Raising a lower bound with T1 and T2 operators, a few at a time: 4 electrons in 4 orbitals of para-benzyne

para-benzyne (C₆H₄, SMILES [c]1cc[c]cc1, with its heavy atoms numbered from the left). It lies in the yz plane. Bond lengths in Å: C4–C5, C1–C6 1.34; C5–C6 1.45. We keep 4 electrons in 4 localized RHF/6-31G* orbitals, and freeze the other 36. Filled in the mean field: 1 = πx(C1–C6–C5), 2 = sp(C1) − sp(C4). Empty: 3 = pz(C1) − pz(C4), 4 = πx*(C4–C5–C6).

Let a_p and b_p remove an up and a down electron from orbital p, and E_pq = a_p†a_q + b_p†b_q. Then H = Σ h_pq E_pq + ½ Σ (pq|rs) (E_pq E_rs − δ_qr E_ps) is defined by these rounded integrals, with h_pq = h_qp and (pq|rs) = (qp|rs) = (rs|pq). Any others are set to zero. That can drop small repulsion integrals. With that and the rounding, this H is only a model of the active space. Energies are in millihartree.
h11 = −1334, h22 = −1174, h33 = −1051, h44 = −898, h14 = −39, h23 = −82
(11|11) = 394, (11|22) = 271, (11|33) = 286, (11|44) = 339, (22|22) = 365, (22|33) = 369, (22|44) = 285, (33|33) = 383, (33|44) = 302, (44|44) = 429
(12|12) = 5, (13|13) = 5, (14|14) = 64, (23|23) = 167, (24|24) = 8, (34|34) = 6
(11|14) = 39, (11|23) = 42, (44|14) = −37, (44|23) = −52
(12|13) = 3, (14|23) = 28, (24|34) = −5

E₀ is the lowest energy of this finite-basis H for N↑ = 2 up and N↓ = 2 down electrons. Write u_p = a_p†a_p and d_p = b_p†b_p for the occupations. ⟨H⟩ is linear in the moments, the expectation values of normal-ordered products, which make up the reduced density matrices (RDMs). As H is real, we can take the state to be real, so that a product and its adjoint have the same moment. We also average every state over exchanging up and down, so that ⟨d1⟩ = ⟨u1⟩ and so on. Minimizing ⟨H⟩ over all values of the moments that meet a chosen set of necessary conditions is a semidefinite program, and gives a lower bound (the variational 2-RDM method, or bootstrap).

The N-representability conditions that we impose are:
- Sum rules: ⟨(N↑ − 2)X⟩ = ⟨(N↓ − 2)X⟩ = 0, where X is 1, a_p†a_q or b_p†b_q.
- The square O†O has ⟨O†O⟩ ≥ 0 for every real combination O of the operators in a chosen basis, so that their moment matrix ⟨A†B⟩ is positive semidefinite. It has a block for each way of changing N↑ and N↓, up to exchanging them: a†a (with b†b and 1), a†b, aa, ba, a†a†, a†b†, a and a†. Complete blocks give the P (pair), Q (hole pair) and G (particle–hole) conditions.

For a cubic operator O, the three-body terms cancel in the anticommutator {O†, O} = O†O + OO†, which we take as its square. So ⟨{O†, O}⟩ ≥ 0 is one more condition on the same moments (Erdahl). Cubic operators in the basis get blocks of their own, with entries ⟨{A†, B}⟩. The blocks are a†aa (with b†ba) and b†aa, which if complete give the T2 condition, and aaa and baa, which give T1. As in the T2′ condition, block a†aa can also take linear operators L′ and L″, through ⟨(O + L′)†(O + L′) + (O + L″)(O + L″)†⟩ ≥ 0. We still write this as ⟨{O†, O}⟩, counting L′ and L″ among O's terms and marking them, as in a1′ and a1″.

This H is small enough to diagonalize, so we do that first. To make a trial state, we take the main kets of the exact lowest state, and optimize and round their amplitudes. This trial state, which we don't normalize, gives an upper bound. In its kets, pq creates the singlet pair a_p†b_q† + a_q†b_p†, and pp creates a_p†b_p†.
ψ = 500|11 22⟩ − 208|11 33⟩ − 35|22 44⟩ + 14|33 44⟩ − 10|14 23⟩ − 8|14 22⟩ − 4|23 44⟩ − 3|11 44⟩ + 2|11 23⟩
Its energy is U ≈ −3259.174, and its correlation energy, counted from its first ket, is 76. The orbitals hold 1.99, 1.70, 0.30 and 0.01 electrons. By the gap we mean U minus the lower bound, and by a gain or loss a rise or fall of the lower bound. We also use E₀ to judge our progress and decide when to stop.

We start with every linear and quadratic operator in the basis. The bound is then −3259.990.

At each step we look for single operators or small groups that would rule out the current minimizer, and shortlist them, mainly by cheap estimates that use ψ. We try each candidate by solving again, and keep the one that raises the bound most per operator. Those that we show or work through are picked afterwards: the winner, and a sample that favours large gains and violations. Choices are made before rounding, and ties or very near ties are broken arbitrarily. Gains, losses and computed bounds follow from the rounded gaps, so a very small gain or loss shows as zero. Moments, matrix entries, weights and other diagnostics are each rounded from unrounded values, so they can disagree in the last digits, or show as zero when small. Numbers are computed in floating point unless they are called proved. Proved bounds are rounded outwards, and the windows between them come from the printed numbers, as do percentages. By the minimizer we mean the optimal moments, taken near their analytic centre if they aren't unique.

Step 1. The gap is 0.816. We try 23 candidates, and show 6.
Gains from some candidates: a2†a4a1 and b3†b1a4 → 0.019; b1†a3a2 → 0.004; b1†a3a2 and b2†a3a1 → 0.055; b3a3a1 and b4a4a1 → 0.049; b1a4a1 and b2a4a2 → 0.055; b1a4a1, b2a4a2 and b3a4a3 → 0.067.
A larger group can help where its members can't. So when progress is slow, we may also add many of a block's operators at once, and repeatedly drop those that the certificate needs least. Of the groups along the way that are small enough for one step (never over 14) and keep over 15% of the gain that the pruning starts with, we take the one that gains most per operator. Blocks that are hardly violated or lack fewer than four operators are left out. A dash means that the operators added gain too little to be worth pruning, or that pruning left no such group. In block a†aa the pruning starts from only 64 of the missing operators.
block | lowest eigenvalue if complete | missing operators | gain from all | group left by pruning | its gain | per operator
a†aa | −0.0044 | 96 | 0.776 | b1†b2a2, b1†b3a2, b1†b2a3, b1†b3a3, b4†b2a2, b4†b3a3 | 0.276 | 0.046
b†aa | −0.0020 | 24 | 0.376 | b2†a2a1, b2†a3a1, b2†a4a3, b3†a2a1, b3†a3a1, b3†a4a2 | 0.320 | 0.053
baa | −0.0020 | 24 | 0.376 | b2a2a1, b3a3a1, b2a4a2, b3a4a2, b2a4a3, b3a4a3 | 0.320 | 0.053
We keep b2†a2a1, b2†a3a1, b2†a4a3, b3†a2a1, b3†a3a1 and b3†a4a2.

The dual solution is a certificate: it writes ⟨H⟩ as the bound plus nonnegative terms, such as weighted squares. A term's slack is its value in ψ, so the slacks add up to the gap and show where the bound, or ψ, falls short. In a tight certificate, an operator's square can therefore have a large weight only if the operator nearly annihilates ψ. A certificate's split into squares isn't unique, so squares that we quote in different places can come from different splits. If a square averages to −v at the minimizer, forcing it up to zero should raise the bound by about kv²/2, where k is its stiffness. A new operator often gains more than that, since it allows other squares too. One extra solve gives the stiffness of every square: 1/k = gᵀ(∇²Φ)⁻¹g, where g is the gradient of that average with respect to the independent moments, and Φ = −μ Σ log det is the interior-point solver's barrier, summed over the blocks and scalar inequalities, at the central path's point with μ = gap/200.

Step 2. The gap is 0.496. We try 23 candidates, and show 11.
Slack in each block or other part of the certificate, leaving out any that rounds to zero: a†a 0.23, a†b 0.12, ba 0.03, a†b† 0.03, b†aa 0.09.
(a) The minimizer has ⟨u2d4⟩ = 0.0055 (0.0048 in ψ). For A = b4†a3a2 and B = b3†a4a2,
⟨{A†, A}⟩ = ⟨u4⟩ + ⟨u2u3⟩ − ⟨u2d4⟩ − ⟨u3d4⟩ = 0
⟨{A†, B}⟩ = −⟨a3†b3†b4a4⟩ = −0.0041, ⟨{B†, B}⟩ = ⟨u3⟩ + ⟨u2u4⟩ − ⟨u2d3⟩ − ⟨u3d4⟩ = 0.15
So O = A + 0.03B has ⟨{O†, O}⟩ = −0.00011, against 0.000039 in ψ.
Adding b4†a3a2 would give the enlarged matrix the lowest eigenvalue −0.00015, whose eigenvector's square has stiffness 880000, which suggests a gain of 0.010. It gains 0.026.
(b) For A = b2a3a2, B = b1a4a3 and C = b4a4a3,
⟨{A†, A}⟩ = 1 − 2⟨u2⟩ − ⟨u3⟩ + ⟨u2u3⟩ + ⟨u2d2⟩ + ⟨u2d3⟩ = 0.00001
⟨{A†, B}⟩ = −⟨a1†b4†b2a2⟩ = −0.00005, ⟨{B†, B}⟩ = 1 − ⟨u1⟩ − ⟨u3⟩ − ⟨u4⟩ + ⟨u1d3⟩ + ⟨u1d4⟩ + ⟨u3u4⟩ = 0.0010
⟨{A†, C}⟩ = −⟨a2†b2†b4a4⟩ = 0.0086, ⟨{B†, C}⟩ = −⟨a1†a4⟩ + ⟨d3a1†a4⟩ + ⟨d4a1†a4⟩ = 0.015, ⟨{C†, C}⟩ = 1 − ⟨u3⟩ − 2⟨u4⟩ + ⟨u3u4⟩ + ⟨u3d4⟩ + ⟨u4d4⟩ = 0.85
So O = A + 0.2B − 0.01C has ⟨{O†, O}⟩ = −0.00012, against 0.000027 in ψ.
Adding b2a3a2, b1a4a3 and b4a4a3 would give eigenvalue −0.00013 and stiffness 560000, so we expect 0.005. They gain 0.011, though none of them helps alone.
(c) The minimizer has ⟨u4⟩ = 0.0065 (0.0058 in ψ). For A = b4a4a1 and B = b3a3a1,
⟨{A†, A}⟩ = 1 − ⟨u1⟩ − 2⟨u4⟩ + ⟨u1u4⟩ + ⟨u1d4⟩ + ⟨u4d4⟩ = 0
⟨{A†, B}⟩ = ⟨a3†b3†b4a4⟩ = 0.0041, ⟨{B†, B}⟩ = 1 − ⟨u1⟩ − 2⟨u3⟩ + ⟨u1u3⟩ + ⟨u1d3⟩ + ⟨u3d3⟩ = 0.15
So O = A − 0.03B has ⟨{O†, O}⟩ = −0.00011, against 0.000039 in ψ.
Adding b3a3a1 and b4a4a1 would give eigenvalue −0.00011 and stiffness 1900000, so we expect 0.011. They gain 0.023, and separately they gain 0.000 and 0.000.
Gains from other candidates: a3†a4a1 and b4†b2a4 → 0.008; b1†a4a1 → 0.000; b1†a3a2 → 0.021; b3†a4a3 → 0.002; b1a2a1 and b3a3a2 → 0.011; b2a2a1 and b4a4a1 → 0.019; b1a4a1 and b2a4a2 → 0.016; b1a4a1 and b3a4a3 → 0.013.
We keep b4†a3a2, which takes two electrons from sp(C1) − sp(C4) and pz(C1) − pz(C4) and puts one into πx*(C4–C5–C6). The new certificate has b4†a3a2 in the square of b4†a3a2 + 0.06 b3†a3a1 + 0.05 b3†a4a2 + 0.04 b2†a2a1 + …, with weight 352.

Step 3. The gap is 0.470. We try 32 candidates, and show 6.
Gains from some candidates: b1†a4a1 → 0.000; b1†a3a2 → 0.006; b2†a4a2 → 0.001; b4†a4a1 → 0.003; b1a4a1, b2a4a2 and b3a4a3 → 0.004; b3a3a2 and b4a4a2 → 0.003.
We again add many operators at once and prune them. In block a†aa the pruning starts from only 64 of the missing operators.
block | lowest eigenvalue if complete | missing operators | gain from all | group left by pruning | its gain | per operator
a†aa | −0.0030 | 96 | 0.430 | a2†a4a3, a3†a4a2, b1†b4a4, b2†b3a4, d3a1, b3†b2a4, b4†b1a1, d4a1, d4a4, a4′ | 0.151 | 0.015
b†aa | −0.00029 | 17 | 0.030 | b1†a3a2, b1†a4a2, b1†a4a3, b2†a4a1, b2†a4a2, b3†a4a1, b3†a4a3, b4†a2a1, b4†a3a1, b4†a4a2, b4†a4a3 | 0.028 | 0.0025
baa | −0.00029 | 24 | 0.030 | b1a2a1, b4a2a1, b1a3a1, b2a3a2, b3a3a2, b4a4a2, b4a4a3 | 0.012 | 0.0017
We keep a2†a4a3, a3†a4a2, b1†b4a4, b2†b3a4, d3a1, b3†b2a4, b4†b1a1, d4a1, d4a4 and a4′.

Step 4. The gap is 0.319. We try 56 candidates, and show 5.
Slack by part: a†a 0.197, a†b 0.043, ba 0.012, a†b† 0.009, a†aa 0.029, b†aa 0.029.
Terms with most slack, taking at most one from each block: the square of a1†a4 + b1†b4 + 0.37 a2†a3 + 0.37 b2†b3 + … with weight 157 has 0.13; the square of a1†b3 + 0.86 a2†b4 − 0.13 a1†b2 + 0.08 a3†b4 + … with weight 31 has 0.040.
Gains from some candidates: a2†a4a1, b1†b3a1 and b3†b1a4 → 0.001; b4†b2a2 → 0.009; b4†b1a4 → 0.006; b1†a3a2 → 0.007; b4a3a2 → 0.003.
We again add many operators at once and prune them. In block a†aa the pruning starts from only 64 of the missing operators.
block | lowest eigenvalue if complete | missing operators | gain from all | group left by pruning | its gain | per operator
a†aa | −0.0010 | 86 | 0.279 | a2†a3a1, a3†a2a1, d2a1, b2†b3a1, b3†b2a1, b4†b2a2, a1′ | 0.083 | 0.012
b†aa | −0.00063 | 17 | 0.044 | b1†a3a2, b1†a4a2, b1†a4a3, b2†a4a1, b2†a4a2, b3†a4a3, b4†a2a1, b4†a4a3 | 0.030 | 0.0038
baa | −0.00063 | 24 | 0.044 | b1a2a1, b4a2a1, b1a3a1, b2a3a2, b4a4a3 | 0.017 | 0.0034
We keep a2†a3a1, a3†a2a1, d2a1, b2†b3a1, b3†b2a1, b4†b2a2 and a1′.

Step 5. The gap is 0.236. We try 38 candidates, and show 7.
Terms with most slack: the square of a1†a4 + b1†b4 + 0.43 a2†a3 − 0.6 + … with weight 89 has 0.08; the square of b3†a3a1 − 0.91 b2†a2a1 − 0.54 b4†a3a2 + 0.41 b3†a4a2 + … with weight 147 has 0.030; the square of a4′ + 0.33 a1′ − 0.32 d3a1 − 0.31 d2a1 + … with weight 420 has 0.022.
For A = b1†a3a2, B = b2†a2a1, C = b2†a3a1 and D = b3†a4a2,
⟨{A†, A}⟩ = ⟨u1⟩ − ⟨u1d2⟩ − ⟨u1d3⟩ + ⟨u2u3⟩ = 0.000068
⟨{A†, B}⟩ = ⟨a1†b1†b3a2⟩ = −0.000074, ⟨{B†, B}⟩ = ⟨u2⟩ + ⟨u1u2⟩ − ⟨u1d2⟩ − ⟨u2d2⟩ = 0.00073
⟨{A†, C}⟩ = −⟨a1†b1†b2a2⟩ = −0.00294, ⟨{B†, C}⟩ = ⟨u1a2†a3⟩ − ⟨d2a2†a3⟩ = −0.0025, ⟨{C†, C}⟩ = ⟨u2⟩ + ⟨u1u3⟩ − ⟨u1d2⟩ − ⟨u2d3⟩ = 0.152
⟨{A†, D}⟩ = −⟨a1†b4†b3a3⟩ = 0.00007, ⟨{B†, D}⟩ = ⟨a1†b3†b2a4⟩ = 0.0088, ⟨{C†, D}⟩ = 0, ⟨{D†, D}⟩ = ⟨u3⟩ + ⟨u2u4⟩ − ⟨u2d3⟩ − ⟨u3d4⟩ = 0.152
So O = A + 0.5B + 0.03C − 0.03D has ⟨{O†, O}⟩ = −0.000070, against 0.00020 in ψ.
Adding b1†a3a2 would give eigenvalue −0.00026 and stiffness 84000, so we expect 0.003. It gains 0.005.
Other candidates:
add | lowest eigenvector of the enlarged matrix | eigenvalue −v | eigenvector's square in ψ | k | kv²/2 | gain
d1a1 | 0.9 a4′ − 0.2 d1a1 − 0.2 b3†b2a4 + 0.2 d4a4 + … | −0.000020 | 0.000060 | 6100000 | 0.001 | 0.005
b1†b2a2, b4†b2a3 | 0.7 a4′ − 0.6 b4†b2a3 + 0.3 d4a4 − 0.2 b3†b2a4 + … | −0.00021 | 0.00016 | 100000 | 0.002 | 0.012
d3a4 | 0.5 d4a1 + 0.4 d3a1 − 0.4 a1′ − 0.024 d3a4 + … | −0.000054 | 0.000036 | 7000000 | 0.010 | 0.019
b1†a4a1 | 0.7 b1†a4a1 + 0.5 b3†a3a1 − 0.4 b2†a2a1 + 0.2 b3†a4a2 + … | −0.00027 | 0.000065 | 15000 | 0.001 | 0.001
b3†a4a3 | 0.7 b3†a4a3 − 0.6 b4†a3a2 + 0.4 b3†a3a1 − 0.2 b2†a3a1 + … | −0.00031 | 0.000044 | 100000 | 0.005 | 0.007
b1a3a1, b2a3a2 | b2a3a2 − 0.019 b1a3a1 | −0.000042 | 0.000073 | 1300000 | 0.001 | 0.002
We keep d3a4, which takes two electrons from pz(C1) − pz(C4) and πx*(C4–C5–C6) and puts one into pz(C1) − pz(C4).

Step 6. The gap is 0.217. We try 34 candidates, and show 10.
Slack by part: a†a 0.143, a†b 0.007, ba 0.006, a†b† 0.007, a†aa 0.023, b†aa 0.031.
The minimizer has ⟨a1†b3†b4a3⟩ = 0.00031 (0.00000 in ψ; coefficient 0 in ⟨H⟩). For A = b1†a4a1, B = b3†a3a1 and C = b3†a4a2,
⟨{A†, A}⟩ = ⟨u1⟩ + ⟨u1u4⟩ − ⟨u1d1⟩ − ⟨u1d4⟩ = 0.00005
⟨{A†, B}⟩ = −⟨a1†b3†b4a3⟩ = −0.00031, ⟨{B†, B}⟩ = ⟨u3⟩ + ⟨u1u3⟩ − ⟨u1d3⟩ − ⟨u3d3⟩ = 0.00079
⟨{A†, C}⟩ = −⟨a1†b2†b1a3⟩ = 0.0002, ⟨{B†, C}⟩ = ⟨a1†a3†a4a2⟩ = −0.0090, ⟨{C†, C}⟩ = ⟨u3⟩ + ⟨u2u4⟩ − ⟨u2d3⟩ − ⟨u3d4⟩ = 0.15
So O = A + 0.7B + 0.04C has ⟨{O†, O}⟩ = −0.00024, against 0.00015 in ψ.
Adding b1†a4a1 would give eigenvalue −0.00035 and stiffness 11000, so we expect 0.001. It gains 0.000.
Other candidates:
add | eigenvector | −v | in ψ | k | kv²/2 | gain
u1a4 | 0.8 a4′ + 0.3 d4a4 + 0.2 d3a1 − 0.011 u1a4 + … | −0.000051 | 0.000048 | 5500000 | 0.007 | 0.006
u4a1 | 0.8 a4′ − 0.4 u4a1 − 0.2 d4a1 + 0.2 b2†b3a1 + … | −0.000028 | 0.000058 | 14000000 | 0.005 | 0.007
b1†b2a2 | 0.5 d3a1 − 0.5 a1′ + 0.5 d2a1 + 0.02 b1†b2a2 + … | −0.000047 | 0.000089 | 2600000 | 0.003 | 0.009
b1†b2a2, b4†b3a2 | 0.6 a4′ − 0.6 b4†b3a2 + 0.3 d4a4 + 0.2 a3†a4a2 + … | −0.00025 | 0.00016 | 120000 | 0.004 | 0.015
b1†b2a2, b4†b2a3 | 0.6 a4′ − 0.6 b4†b2a3 + 0.3 d4a4 − 0.2 b3†b2a4 + … | −0.00027 | 0.00016 | 110000 | 0.004 | 0.015
b1†b3a2 | 0.5 b1†b3a2 − 0.5 d3a1 + 0.5 a1′ − 0.4 d2a1 + … | −0.000089 | 0.00015 | 120000 | <0.001 | 0.001
b1†b3a3 | 0.5 d3a1 − 0.5 a1′ + 0.5 d2a1 − 0.008 b1†b3a3 + … | −0.000043 | 0.000086 | 2600000 | 0.002 | 0.008
b1†a3a2 | 0.7 b1†a3a2 − 0.5 b3†a3a1 + 0.4 b2†a2a1 − 0.2 b3†a4a2 + … | −0.00039 | 0.000059 | 65000 | 0.005 | 0.005
b3†a4a3 | 0.7 b3†a4a3 − 0.7 b4†a3a2 − 0.2 b2†a3a1 − 0.1 b3†a4a2 + … | −0.00031 | 0.000038 | 150000 | 0.007 | 0.005
We keep b1†b2a2, which takes two electrons from sp(C1) − sp(C4) and puts one into πx(C1–C6–C5).

Step 7. The gap is 0.208. We try 51 candidates, and show 13.
(a) The minimizer has ⟨a1†b1†b3a2⟩ = −0.00028 (0.00004 in ψ; coefficient 12 in ⟨H⟩, counting every term with this moment). For A = a1†a3a2, B = b3†b1a3 and C = b4†b3a2,
⟨{A†, A}⟩ = ⟨u1⟩ − ⟨u1u2⟩ − ⟨u1u3⟩ + ⟨u2u3⟩ = 0.00011
⟨{A†, B}⟩ = −⟨a1†b1†b3a2⟩ = 0.00028, ⟨{B†, B}⟩ = ⟨u3⟩ − ⟨u1u3⟩ + ⟨u1d3⟩ − ⟨u3d3⟩ = 0.00071
⟨{A†, C}⟩ = ⟨a1†b3†b4a3⟩ = 0.00028, ⟨{B†, C}⟩ = 0, ⟨{C†, C}⟩ = ⟨u4⟩ + ⟨u2d3⟩ − ⟨u2d4⟩ − ⟨u3u4⟩ = 0.0008
So O = A − 0.4B − 0.3C has ⟨{O†, O}⟩ = −0.00010, against 0.00025 in ψ.
Adding a1†a3a2, b3†b1a3 and b4†b3a2 would give eigenvalue −0.00036 and stiffness 23000, so we expect 0.001. They gain 0.006, and separately they gain 0.000, 0.000 and 0.006.
(b) The minimizer has ⟨a1†b1†b3a2⟩ = −0.00028 (0.00004 in ψ; coefficient 12 in ⟨H⟩). For A = b1†a3a2, B = b2†a2a1, C = b3†a4a2 and D = b2†a3a1,
⟨{A†, A}⟩ = ⟨u1⟩ − ⟨u1d2⟩ − ⟨u1d3⟩ + ⟨u2u3⟩ = 0.00008
⟨{A†, B}⟩ = ⟨a1†b1†b3a2⟩ = −0.00028, ⟨{B†, B}⟩ = ⟨u2⟩ + ⟨u1u2⟩ − ⟨u1d2⟩ − ⟨u2d2⟩ = 0.00073
⟨{A†, C}⟩ = −⟨a1†b4†b3a3⟩ = 0.0001, ⟨{B†, C}⟩ = ⟨a1†b3†b2a4⟩ = 0.0088, ⟨{C†, C}⟩ = ⟨u3⟩ + ⟨u2u4⟩ − ⟨u2d3⟩ − ⟨u3d4⟩ = 0.15
⟨{A†, D}⟩ = −⟨a1†b1†b2a2⟩ = −0.0020, ⟨{B†, D}⟩ = ⟨u1a2†a3⟩ − ⟨d2a2†a3⟩ = −0.0026, ⟨{C†, D}⟩ = 0, ⟨{D†, D}⟩ = ⟨u2⟩ + ⟨u1u3⟩ − ⟨u1d2⟩ − ⟨u2d3⟩ = 0.15
So O = A + 0.8B − 0.05C + 0.03D has ⟨{O†, O}⟩ = −0.00035, against 0.00031 in ψ.
Adding b1†a3a2 would give eigenvalue −0.00050 and stiffness 35000, so we expect 0.004. It gains 0.004.
Gains from other candidates: b3†a4a3 → 0.006; u1a4 → 0.006; d1a4 → 0.005; b2†b1a2 → 0.000; d2a4 → 0.006; b4†b2a3 → 0.006; a4″ → 0.005; b1†a4a1 → 0.000; b3a3a1, b1a4a1 and b2a4a3 → 0.001; b1a4a1 and b2a4a3 → 0.000; b1a3a2 and b2a4a3 → 0.000.
We keep b3†a4a3, which takes two electrons from pz(C1) − pz(C4) and πx*(C4–C5–C6) and puts one into pz(C1) − pz(C4).

Step 8. The gap is 0.202. We try 33 candidates, and show 6.
add | eigenvector | −v | in ψ | k | kv²/2 | gain
u1a4 | 0.8 a4′ + 0.3 d4a4 + 0.3 d3a1 − 0.012 u1a4 + … | −0.000057 | 0.000047 | 4800000 | 0.008 | 0.008
b2†b1a2 | 0.9 a4′ + 0.2 b2†b1a2 − 0.1 b3†b2a4 + 0.1 a1′ + … | −0.000043 | 0.000092 | 100000 | <0.001 | 0.000
b1†a4a1 | 0.7 b1†a4a1 + 0.6 b3†a3a1 − 0.4 b2†a2a1 + 0.2 b3†a4a2 + … | −0.00033 | 0.000058 | 9700 | 0.001 | 0.000
b1†a3a2 | 0.7 b1†a3a2 − 0.5 b3†a3a1 + 0.5 b2†a2a1 − 0.2 b3†a4a2 + … | −0.00046 | 0.000050 | 31000 | 0.003 | 0.005
b2†a4a2 | 0.6 b2†a4a2 + 0.5 b2†a2a1 − 0.5 b3†a4a3 + 0.3 b2†a3a1 + … | −0.000024 | 0.000073 | 3700000 | 0.001 | 0.004
b4a3a1, b1a4a3 | 0.7 b1a4a3 + 0.7 b4a3a1 | −0.000016 | 0.0000004 | 1300000 | <0.001 | 0.001
We keep u1a4, which takes two electrons from πx(C1–C6–C5) and πx*(C4–C5–C6) and puts one into πx(C1–C6–C5).

Step 9. The gap is 0.194. We try 46 candidates, and show 6.
Gains from some candidates: d1a1 → 0.004; d1a4 → 0.004; b4†b1a4 → 0.003; b1†a4a1 → 0.000; b4†a4a1 → 0.000; b3a3a1, b1a3a2 and b2a4a3 → 0.000.
We again add many operators at once and prune them. In block a†aa the pruning starts from only 64 of the missing operators.
block | lowest eigenvalue if complete | missing operators | gain from all | group left by pruning | its gain | per operator
a†aa | −0.0010 | 76 | 0.154 | a1†a4a3, u3a2, a4†a3a1, b1†b4a3, b2†b3a3, b3†b2a2, b3†b2a3, d3a3, d4a2, b4†b1a3, d4a3, a2′, a2″ | 0.083 | 0.0064
b†aa | −0.00061 | 16 | 0.034 | b1†a3a1, b1†a3a2, b1†a4a2, b1†a4a3, b2†a4a1, b2†a4a2, b4†a2a1, b4†a4a3 | 0.028 | 0.0035
baa | −0.00061 | 24 | 0.034 | b1a2a1, b4a2a1, b1a3a1, b2a3a2, b1a4a2, b4a4a3 | 0.017 | 0.0028
We keep a1†a4a3, u3a2, a4†a3a1, b1†b4a3, b2†b3a3, b3†b2a2, b3†b2a3, d3a3, d4a2, b4†b1a3, d4a3, a2′ and a2″.

Step 10. The gap is 0.111. We try 51 candidates, and show 9.
Slack by part: a†a 0.024, a†b 0.011, ba 0.003, a†b† 0.003, a†aa 0.065, b†aa 0.005.
Terms with most slack: the square of u3a2 − 0.73 b3†b2a3 − 0.64 b2†b3a3 + 0.55 a2″ + … with weight 100 has 0.039; the square of a1†a4 + b1†b4 + 0.11 a2†a3 + 0.11 b2†b3 + … with weight 68 has 0.024; the square of a2†b3 − 0.42 a3†b2 + 0.32 a4†b4 − 0.18 a2†b2 + … with weight 52 has 0.011.
add | eigenvector | −v | in ψ | k | kv²/2 | gain
a1†a4a2 | 0.7 u3a2 − 0.5 b2†b3a3 + 0.4 a2″ − 0.016 a1†a4a2 + … | −0.000036 | 0.00013 | 1600000 | 0.001 | 0.006
u4a3 | 0.6 b3†b2a3 − 0.6 u3a2 + 0.4 b2†b3a3 − 0.1 u4a3 + … | −0.000010 | 0.00016 | 13000000 | 0.001 | 0.001
d1a1 | 0.7 a1′ − 0.4 a4′ − 0.4 d1a1 − 0.3 d2a1 + … | −0.000028 | 0.000033 | 4700000 | 0.002 | 0.002
b1†b3a1 | 0.8 a2″ − 0.4 b1†b3a1 − 0.3 u3a2 − 0.2 b2†b3a3 + … | −0.00013 | 0.00020 | 500000 | 0.004 | 0.006
b1†b4a1 | 0.8 b1†b4a1 + 0.5 a4′ + 0.3 d4a4 − 0.2 d4a1 + … | −0.000073 | 0.000055 | 910000 | 0.002 | 0.008
b4†b3a2 | 0.5 d3a1 − 0.5 a1′ + 0.5 d2a1 + 0.2 b4†b3a2 + … | −0.0000076 | 0.000053 | 13000000 | <0.001 | 0.001
b1†a4a1 | 0.7 b1†a4a1 + 0.4 b3†a3a1 − 0.4 b2†a2a1 − 0.3 b2†a3a1 + … | −0.00042 | 0.00013 | 4900 | <0.001 | 0.001
b1†a3a2 | 0.7 b1†a3a2 − 0.5 b3†a3a1 + 0.5 b2†a2a1 − 0.3 b3†a4a2 + … | −0.00031 | 0.000037 | 46000 | 0.002 | 0.002
b4†a4a1 | 0.7 b4†a4a1 + 0.5 b3†a4a3 − 0.3 b3†a3a1 − 0.3 b3†a4a2 + … | −0.00036 | 0.000091 | 9900 | 0.001 | 0.001
We keep b1†b4a1, which takes two electrons from πx(C1–C6–C5) and πx*(C4–C5–C6) and puts one into πx(C1–C6–C5). The new certificate has b1†b4a1 in the square of a4′ + 0.56 b1†b4a1 + 0.53 d4a4 − 0.25 d4a1 + …, with weight 200, and its cross terms with b1†b4a1 supply −56 of the coefficient −156 of ⟨a1†a4⟩ in ⟨H⟩.

Step 11. The gap is 0.103. We try 50 candidates, and show 10.
add | eigenvector | −v | in ψ | k | kv²/2 | gain
a1†a4a2 | 0.6 u3a2 − 0.5 b2†b3a3 + 0.5 a2″ − 0.018 a1†a4a2 + … | −0.000043 | 0.00012 | 2900000 | 0.003 | 0.007
b1†b3a1 | 0.8 a2″ − 0.4 u3a2 − 0.4 b1†b3a1 − 0.2 b2†b3a3 + … | −0.00017 | 0.00018 | 540000 | 0.008 | 0.008
d1a2 | 0.6 a2″ + 0.5 u3a2 − 0.3 b2†b3a3 − 0.3 d1a2 + … | −0.000044 | 0.000077 | 870000 | 0.001 | 0.001
b1†b3a2 | 0.5 d3a1 + 0.5 d2a1 − 0.5 a1′ − 0.4 b1†b3a2 + … | −0.00012 | 0.00013 | 90000 | 0.001 | 0.002
b1†b2a4, b4†b3a4 | 0.7 a2″ + 0.6 b4†b3a4 − 0.5 u3a2 − 0.09 b2†b3a3 + … | −0.00027 | 0.00017 | 230000 | 0.008 | 0.008
b1†a2a1, b2†a3a2 | 0.9 b2†a3a2 + 0.4 b1†a2a1 | −0.00036 | 0.00017 | 150000 | 0.010 | 0.006
b1†a4a1 | 0.7 b1†a4a1 + 0.4 b3†a3a1 − 0.4 b2†a2a1 − 0.2 b2†a3a1 + … | −0.00041 | 0.00014 | 4300 | <0.001 | 0.001
b2†a4a2 | 0.9 b2†a4a2 + 0.3 b2†a2a1 + 0.2 b2†a3a1 + 0.2 b4†a3a2 + … | −0.000078 | 0.000048 | 130000 | <0.001 | 0.001
b4†a4a1 | 0.8 b4†a4a1 + 0.4 b3†a4a3 − 0.3 b3†a3a1 − 0.3 b3†a4a2 + … | −0.00039 | 0.000090 | 11000 | 0.001 | 0.002
b2a4a1, b1a4a3 | 0.9 b2a4a1 + 0.4 b1a4a3 | −0.00036 | 0.00017 | 150000 | 0.010 | 0.006
We keep b1†b3a1, which takes two electrons from πx(C1–C6–C5) and pz(C1) − pz(C4) and puts one into πx(C1–C6–C5).

Step 12. The gap is 0.095. We try 52 candidates, and show 7.
add | eigenvector | −v | in ψ | k | kv²/2 | gain
a1†a4a2 | 0.6 u3a2 + 0.5 a2″ − 0.4 b2†b3a3 − 0.017 a1†a4a2 + … | −0.000043 | 0.00013 | 5500000 | 0.005 | 0.007
b1†b3a2 | 0.5 b1†b3a2 − 0.5 d3a1 + 0.5 a1′ − 0.5 d2a1 + … | −0.00022 | 0.00016 | 78000 | 0.002 | 0.002
a1″ | 0.7 a1″ + 0.4 d4a4 + 0.3 d3a1 + 0.3 d2a1 + … | −0.0000094 | 0.000061 | 13000000 | 0.001 | 0.001
b1†a4a1 | 0.8 b1†a4a1 + 0.5 b3†a3a1 − 0.2 b2†a2a1 + 0.2 b3†a4a2 + … | −0.00027 | 0.00012 | 17000 | 0.001 | 0.000
b1†a3a2 | 0.7 b1†a3a2 + 0.5 b2†a2a1 − 0.4 b3†a3a1 − 0.2 b3†a4a2 + … | −0.00046 | 0.000052 | 47000 | 0.005 | 0.002
b4†a4a1 | 0.7 b4†a4a1 − 0.5 b2†a2a1 + 0.4 b3†a4a3 − 0.2 b2†a3a1 + … | −0.00044 | 0.00011 | 28000 | 0.003 | 0.001
b4a3a2, b2a4a3 | 0.9 b4a3a2 − 0.5 b2a4a3 | −0.00028 | 0.00016 | 31000 | 0.001 | 0.000
We keep a1†a4a2, which takes two electrons from sp(C1) − sp(C4) and πx*(C4–C5–C6) and puts one into πx(C1–C6–C5).

In tables, O combines the new operators, and perhaps some already in the basis, so that its square has a negative average at the minimizer.

Steps 13 to 16, showing only what we keep:
step | gap | add | O | ⟨{O†, O}⟩ | in ψ | gain
13 | 0.088 | b2†b4a4 | (no short one found with round coefficients and a sizeable violation) | – | – | 0.006
14 | 0.082 | d1a1 | (no short one found with round coefficients and a sizeable violation) | – | – | 0.004
15 | 0.078 | b4†a4a1 | b4†a4a1 − 0.5 b2†a2a1 | −0.00035 | 0.00019 | 0.003
16 | 0.075 | u2a3, u4a2, u4a3 | (no short one found with round coefficients and a sizeable violation) | – | – | 0.007

At step 7 we also tried adding many operators at once and pruning them, but got no better small group. With 50 operators added, the bound is −3259.242 and the gap is 0.068. We stop here, because little is left to gain in this way.

To judge what completing one block would gain, we can add up kv²/2 over the negative eigenvectors that it would have at the last minimizer:
block | lowest eigenvalue | Σ kv²/2 | gain
a†aa | −0.00070 | 0.031 | 0.028
b†aa | −0.00047 | 0.012 | 0.019
aaa | 0 | 0 | 0.000
baa | −0.00047 | 0.012 | 0.019
Completing every cubic block would leave a gap of 0.040.

To see which of the first 15 choices still matter, we take each out of the final basis in turn:
operators | gain when added | loss if removed now
b2†a2a1, b2†a3a1, b2†a4a3, b3†a2a1, b3†a3a1, b3†a4a2 | 0.320 | 0.010
b4†a3a2 | 0.026 | 0.010
a2†a4a3, a3†a4a2, b1†b4a4, b2†b3a4, d3a1, b3†b2a4, b4†b1a1, d4a1, d4a4, a4′ | 0.151 | 0.294
a2†a3a1, a3†a2a1, d2a1, b2†b3a1, b3†b2a1, b4†b2a2, a1′ | 0.083 | 0.135
d3a4 | 0.019 | 0.006
b1†b2a2 | 0.009 | 0.028
b3†a4a3 | 0.006 | 0.008
u1a4 | 0.008 | 0.018
a1†a4a3, u3a2, a4†a3a1, b1†b4a3, b2†b3a3, b3†b2a2, b3†b2a3, d3a3, d4a2, b4†b1a3, d4a3, a2′, a2″ | 0.083 | 0.121
b1†b4a1 | 0.008 | 0.017
b1†b3a1 | 0.008 | 0.012
a1†a4a2 | 0.007 | 0.014
b2†b4a4 | 0.006 | 0.007
d1a1 | 0.004 | 0.002
b4†a4a1 | 0.003 | 0.002

Call an orbital full if it holds over 1.5 electrons in ψ, empty if under 0.5, and otherwise half-full. This is what the bound loses when a whole class of operators is taken out of the basis, leaving aside the constant and any linear operators:
takes electrons from | puts them into | operators | loss
empty, full | full | 8 | 0.115
empty, empty | full | 8 | 0.478
full, full | empty | 6 | 0.365
empty, full | empty | 14 | 0.568
empty, empty | empty | 6 | 0.078
full, full | full | 4 | 0.065

The sum-of-squares certificate for the conditions that we chose, rounded to rational numbers and verified in exact arithmetic, proves E₀ ≥ −3259.243. These are some of its main squares:
weight | operator | slack
20 | b3a3 + 0.49 b4a4 + 0.42 b2a2 − 0.08 b3a2 + … | 0.001
290 | a4′ + 0.4 b1†b4a1 + 0.37 d4a4 − 0.28 d4a1 + … | 0.015
194 | a1′ − 0.82 d3a1 − 0.8 d2a1 − 0.5 d4a1 + … | 0.016
180 | a2″ − 0.43 b3†b2a3 − 0.4 b2†b3a3 + 0.23 d4a2 + … | 0.021
98 | u3a2 + 0.55 u4a2 + 0.55 d4a3 − 0.52 b3†b2a3 + … | 0.013
10 | b3†a3a1 − 0.59 b3†a4a3 + 0.38 b3†a4a2 − 0.31 b4†a4a1 + … | 0.001
To see why b3a3 and b2a2 go together, note that b3a3|11 33⟩ = b2a2|11 22⟩. These kets have amplitudes −208 and 500 in ψ, so they cancel in b3a3 + 0.42 b2a2. Its square averages to 0.0001 in ψ, against 0.15 for b3a3 alone.

With the trial state, we have proved −3259.243 ≤ E₀ ≤ −3259.174, a window of 0.069, or 0.091% of ψ's correlation energy. Our earlier diagonalization gave E₀ ≈ −3259.189, so the lower bound is off by 0.054 and the upper by 0.015.